The third gap of the optical superlattice −3 cos 2x − 8 cos 8x − 15 cos 10x

An atom on the infinite line has H = −d²/dx² + V with V = −3 cos 2x − 8 cos 8x − 15 cos 10x, of period π, in recoil units. Bound the gap between bands 3 and 4.

Bounds are rounded outwards (lower ones down, upper ones up). Percentages, and bounds on the gap for this V, come from the printed numbers.

V is even, so by Floquet theory gap n lies between the levels aₙ and bₙ that grow out of cos nx and sin nx. Here they are a₃ and b₃, of antiperiod π. Adding the amplitudes gives V ≥ v = −26.

a₃ is the second level among cos x, cos 3x, cos 5x, …, where
V cos x = −1.5 cos x − 1.5 cos 3x − 4 cos 7x − 11.5 cos 9x − 7.5 cos 11x
V cos 3x = −1.5 cos x − 5.5 cos 5x − 7.5 cos 7x − 4 cos 11x − 7.5 cos 13x
V cos 5x = −5.5 cos 3x − 7.5 cos 5x − 1.5 cos 7x − 4 cos 13x − 7.5 cos 15x
V cos 7x = −4 cos x − 7.5 cos 3x − 1.5 cos 5x − 1.5 cos 9x − 4 cos 15x − 7.5 cos 17x
V cos 9x = −11.5 cos x − 1.5 cos 7x − 1.5 cos 11x − 4 cos 17x − 7.5 cos 19x
Twice the mean of f(H − E)g, for f and g up to cos 9x, is the matrix

  [−0.5 − E, −1.5, 0, −4, −11.5]
  [−1.5, 9 − E, −5.5, −7.5, 0]
  [0, −5.5, 17.5 − E, −1.5, 0]
  [−4, −7.5, −1.5, 49 − E, −1.5]
  [−11.5, 0, 0, −1.5, 81 − E]

At E = 5.56 its pivots in Gaussian elimination (exact in sign) are −6.06, 3.81, 4.00, 5.31 and −1.29. As two are negative, min–max gives a₃ < 5.56. On the omitted waves H − E ≥ q² + v − E, where q ≥ 11 is the wave number. So the Schur complement is at least the matrix minus Σ uuᵀ/(q² + v − E), with u each wave's column of couplings. For the lower bound take E = 4.98:

omitted | u | denominator
cos 11x | (−7.5, −4, 0, 0, −1.5) | 121 − 26 − 4.98 = 90.02
cos 13x | (0, −7.5, −4, 0, 0) | 169 − 26 − 4.98 = 138.02
cos 15x | (0, 0, −7.5, −4, 0) | 225 − 26 − 4.98 = 194.02
cos 17x | (0, 0, 0, −7.5, −4) | 289 − 26 − 4.98 = 258.02
cos 19x | (0, 0, 0, 0, −7.5) | 361 − 26 − 4.98 = 330.02

The entries that change are
(1, 1): −5.48 − 56.25/90.02 ≈ −6.1049
(1, 2): −1.5 − 30/90.02 ≈ −1.8333
(1, 5): −11.5 − 11.25/90.02 ≈ −11.6250
(2, 2): 4.02 − 16/90.02 − 56.25/138.02 ≈ 3.4347
(2, 3): −5.5 − 30/138.02 ≈ −5.7174
(2, 5): 0 − 6/90.02 ≈ −0.0667
(3, 3): 12.52 − 16/138.02 − 56.25/194.02 ≈ 12.1142
(3, 4): −1.5 − 30/194.02 ≈ −1.6546
(4, 4): 44.02 − 16/194.02 − 56.25/258.02 ≈ 43.7195
(4, 5): −1.5 − 30/258.02 ≈ −1.6163
(5, 5): 76.02 − 2.25/90.02 − 16/258.02 − 56.25/330.02 ≈ 75.7626

The pivots become −6.10, 3.99, 3.91, 7.17 and 2.68. As only one is negative, a₃ ≥ 4.98.

b₃ is the second level among sin x, sin 3x, sin 5x, …, where
V sin x = 1.5 sin x − 1.5 sin 3x + 4 sin 7x + 3.5 sin 9x − 7.5 sin 11x
V sin 3x = −1.5 sin x + 2.5 sin 5x + 7.5 sin 7x − 4 sin 11x − 7.5 sin 13x
V sin 5x = 2.5 sin 3x + 7.5 sin 5x − 1.5 sin 7x − 4 sin 13x − 7.5 sin 15x
V sin 7x = 4 sin x + 7.5 sin 3x − 1.5 sin 5x − 1.5 sin 9x − 4 sin 15x − 7.5 sin 17x
V sin 9x = 3.5 sin x − 1.5 sin 7x − 1.5 sin 11x − 4 sin 17x − 7.5 sin 19x
Up to sin 9x the matrix is

  [2.5 − E, −1.5, 0, 4, 3.5]
  [−1.5, 9 − E, 2.5, 7.5, 0]
  [0, 2.5, 32.5 − E, −1.5, 0]
  [4, 7.5, −1.5, 49 − E, −1.5]
  [3.5, 0, 0, −1.5, 81 − E]

At E = 8.14 its pivots are −5.64, 1.26, 19.4, 0.278 and −108. As two are negative, b₃ < 8.14. For the lower bound take E = 7.79:

omitted | u | denominator
sin 11x | (−7.5, −4, 0, 0, −1.5) | 121 − 26 − 7.79 = 87.21
sin 13x | (0, −7.5, −4, 0, 0) | 169 − 26 − 7.79 = 135.21
sin 15x | (0, 0, −7.5, −4, 0) | 225 − 26 − 7.79 = 191.21
sin 17x | (0, 0, 0, −7.5, −4) | 289 − 26 − 7.79 = 255.21
sin 19x | (0, 0, 0, 0, −7.5) | 361 − 26 − 7.79 = 327.21

The entries that change are
(1, 1): −5.29 − 56.25/87.21 ≈ −5.934995
(1, 2): −1.5 − 30/87.21 ≈ −1.843997
(1, 5): 3.5 − 11.25/87.21 ≈ 3.371001
(2, 2): 1.21 − 16/87.21 − 56.25/135.21 ≈ 0.610515
(2, 3): 2.5 − 30/135.21 ≈ 2.278123
(2, 5): 0 − 6/87.21 ≈ −0.068799
(3, 3): 24.71 − 16/135.21 − 56.25/191.21 ≈ 24.297486
(3, 4): −1.5 − 30/191.21 ≈ −1.656896
(4, 4): 41.21 − 16/191.21 − 56.25/255.21 ≈ 40.905916
(4, 5): −1.5 − 30/255.21 ≈ −1.617550
(5, 5): 73.21 − 2.25/87.21 − 16/255.21 − 56.25/327.21 ≈ 72.949599

The pivots become −5.93, 1.18, 19.9, 1.09 and 14.3. As only one is negative, b₃ ≥ 7.79.

So 2.23 ≤ b₃ − a₃ ≤ 3.16. With other numbers of waves in each sector:

waves | a₃ | b₃ | uncertainty/gap | time
2 | [−3, 10] | [−2, 10] | 899% | 2 ms
3 | [3.9, 6.6] | [6.8, 9.1] | 180% | 2 ms
4 | [4.92, 5.67] | [7.78, 8.15] | 40% | 2 ms
5 | [4.98, 5.56] | [7.79, 8.14] | 33% | 2 ms
6 | [4.98, 5.54] | [7.79, 8.13] | 32% | 2 ms
7 | [5.058, 5.135] | [7.845, 7.858] | 3.2% | 2 ms
8 | [5.0667, 5.0707] | [7.8466, 7.8507] | 0.29% | 2 ms
9 | [5.06702, 5.06782] | [7.84698, 7.84734] | 0.042% | 3 ms
10 | [5.06704, 5.06768] | [7.84698, 7.84729] | 0.034% | 2 ms
11 | [5.06705, 5.06748] | [7.84699, 7.84717] | 0.022% | 2 ms
12 | [5.067070, 5.067107] | [7.8470042, 7.8470103] | 0.0016% | 2 ms
13 | [5.06707235, 5.06707316] | [7.84700449, 7.84700544] | 6.3×10⁻⁵% | 3 ms

The gap therefore lies in [2.77993133, 2.77993309].

Perturbatively, a₃ − b₃ is about twice the amplitude for scattering from wave number −3 to 3. Keeping only forward steps:
−3 → −1 → 1 → 3: (−1.5)×(−1.5)×(−1.5)/(8×8) ≈ −0.0527
Twice that is about −0.105, which is 0.0378 times the true value.

Changing one amplitude:

amplitude of cos 10x | a₃ − b₃
15 | [−0.425, −0.424]
0 | [−1.40, −1.39]
−7.5 | [−2.05, −2.04]
−15 | [−2.78, −2.77]
−30 | [−4.36, −4.35]
−45 | [−5.86, −5.85]